Seven spin-polarized electrons on Haldane's sphere at 2l = 12 with Coulomb repulsion

N = 7 spin-polarized electrons share the 13 orbitals of one Landau level on a sphere, a finite shell with l = 6. That is the value 2l = 2 N − 2 of the composite-fermion liquid ν = 1/2 state. With n_m the number of pairs of angular momentum 2l − m (m odd), and Haldane's pseudopotentials V_m as coefficients,
H = 0.4868 n₁ + 0.3176 n₃ + 0.2622 n₅ + 0.2351 n₇ + 0.2206 n₉ + 0.2136 n₁₁.
These are the rounded values for 1/r (in units of e²/εℓ) in the n = 0 Landau level, with r the chord in magnetic lengths ℓ and radius √6. There is no neutralizing background. Bound the ground-state energy E.

Bounds are rounded outwards (lower ones down, upper ones up), and the certificate's constant down. Gaps come from the printed numbers.

The 6 numbers n_m ≥ 0 sum to 21. Spread evenly over the pair states they give 6.982, the mean energy of all 1,716 states. The occupations 1000111110001 of the L_z orbitals give E ≤ 6.645. An unrestricted determinant (60 ms) gives E ≤ 6.592. The best vector in 94 occupation states (10 ms) gives E ≤ 6.477. Gaps to the best upper bound are given as shares of the 0.505 gained below that mean.

Minimizing ⟨H⟩ over mean n_m, under conditions that every state obeys, bounds E from below. The rank-k density multipole has the square G_k = 7 + 2 Σ R_k(m) n_m ≥ 0, where the 6j symbol in R_k(m) = 13(−1)^m{6 6 12−m; 6 6 k} makes it a polynomial in x = (12 − m)(13 − m)/84 − 1: R₁ = x, R₂ = (84 x² + x − 28)/55. The six holes form h_m = n_m − (1/13) w_m ≥ 0 pairs in a channel of w_m states, so n₁ ≥ 23/13, n₃ ≥ 19/13, n₅ ≥ 15/13 and so on.
With G₁ alone, the minimum 5.985 has n₃ = 147/17 and n₅ = 210/17, where R₁ ≈ 0.071, −0.333 and G₁ = 0. Dually, with rounded multipliers, every V_m ≥ 0.3078 + 0.1369 R₁, and Σ R_k n_m ≥ −3.5, so E ≥ 21·0.3078 − 3.5·0.1369 ≥ 5.984.
With G₁ and G₂ alone, the minimum 6.191 has n₁ = 2/13, n₃ = 16 and n₁₁ = 63/13, where R₂ ≈ 0, −0.500, 0.929 and G₁ = G₂ = 0. Dually, again with rounded multipliers, every V_m ≥ 0.3511 + 0.2372 R₁ + 0.1012 R₂, so E ≥ 21·0.3511 − 3.5·0.3384 ≥ 6.188.
With G₁, …, G₃ alone, the minimum 6.281 has n₁ = 62/51, n₃ = 527/39, n₇ ≈ 1.01 and n₉ ≈ 5.26, where R₃ ≈ −0.393, −0.143, 0.325, −0.269 and G₁ = G₂ = G₃ = 0.
With G₁, …, G₆ alone, the minimum 6.283 has n₁ ≈ 1.25, n₃ ≈ 13.37, n₇ ≈ 1.81, n₉ ≈ 3.79 and n₁₁ ≈ 0.778, where R₆ ≈ −0.204, −0.166, 0.172, −0.455, 0.500 and G₁ = G₂ = G₃ = G₆ = 0.
Each row gives the bound, and the multipole that its minimum violates most, both from unrounded n_m.
conditions | E ≥ | gap | worst multipole | time
G_k, k ≤ 1 | 5.985 | 97% | G₂ = −10 | <1 ms
G_k, k ≤ 2 | 6.191 | 57% | G₇ = −8.7 | <1 ms
G_k, k ≤ 3 | 6.281 | 39% | G₈ = −2.9 | <1 ms
G_k, k ≤ 4 | 6.281 | 39% | G₈ = −2.9 | <1 ms
G_k, k ≤ 5 | 6.281 | 39% | G₈ = −2.9 | <1 ms
G_k, k ≤ 6 | 6.283 | 38% | G₇ = −2.4 | <1 ms
G_k, k ≤ 8 | 6.310 | 33% | all ≥ 0 | <1 ms
all G_k, holes | 6.322 | 31% | all ≥ 0 | 2 ms
Onsager's choice, subtracting the potential's own multipole expansion, gives 5.391 (gap 215%).

A rounded certificate for the full linear program subtracts
0.1129 G₁ + 0.0415 G₂ + 0.0114 G₇ + 0.0141 G₈ + 0.0142 h₇
from H, leaving the constant −1.24729 and pair energies ≥ 0.36044. So E ≥ 21·0.36044 − 1.24729 ≥ 6.321. The best trial state's excess of 0.156 over that sits, by unrounded values, in G₂ (35%), G₁ (21%), G₇ (16%), G₈ (15%) and h₇ (13%). The unrounded certificate, which isn't printed, proves the stronger 6.322.

For cubic O, O†O + OO† has no three-body part, so it constrains the n_m too. Its positivity for O = a†a†a† (T1: 13 blocks up to 2×2, 20 ms) gives 6.404 (gap 14%). Adding O = a†a†a (T2: 17 blocks up to 6×6, 40 ms) gives 6.427 (gap 9.9%). In all, 6.427 ≤ E ≤ 6.477, with the lower bound from the run with T2, whose own certificate isn't printed.

The mean n_m at each optimum, and the structure factor from all the unrounded n_m (uncertified):
m | x | spread evenly | linear program | + T1, T2 | best trial
1 | 0.57 | 6.19 | 1.85 | 2.90 | 3.24
3 | 0.07 | 5.12 | 10.85 | 8.70 | 8.11
5 | −0.33 | 4.04 | 3.54 | 3.71 | 4.10
7 | −0.64 | 2.96 | 0.85 | 2.25 | 2.26
9 | −0.86 | 1.88 | 1.73 | 2.16 | 2.06
11 | −0.98 | 0.81 | 2.18 | 1.27 | 1.23
G_k/7 for k = 1, …, 12, linear program: 0, 0, 0.18, 2.24, 1.05, 0.58, 0, 0, 0.21, 0.54, 0.97, 0.24.
+ T1, T2: 0.00, 0.17, 0.48, 1.50, 1.05, 0.51, 0.21, 0.19, 0.35, 0.55, 0.62, 0.37.
Best trial: 0.04, 0.19, 0.53, 1.39, 0.93, 0.53, 0.30, 0.23, 0.33, 0.52, 0.62, 0.39.

Adding ⟨H⟩ ≤ 6.477 and extremizing each quantity proves that every ground state has 2.90 ≤ ⟨n₁⟩ ≤ 3.53, 7.04 ≤ ⟨n₃⟩ ≤ 8.71, 5.61 ≤ ⟨G₄⟩ ≤ 11.88 and G₁ ≤ 0.548. As L(L + 1) = 42 G₁, its angular momentum is L ≤ 4, out of a possible 21.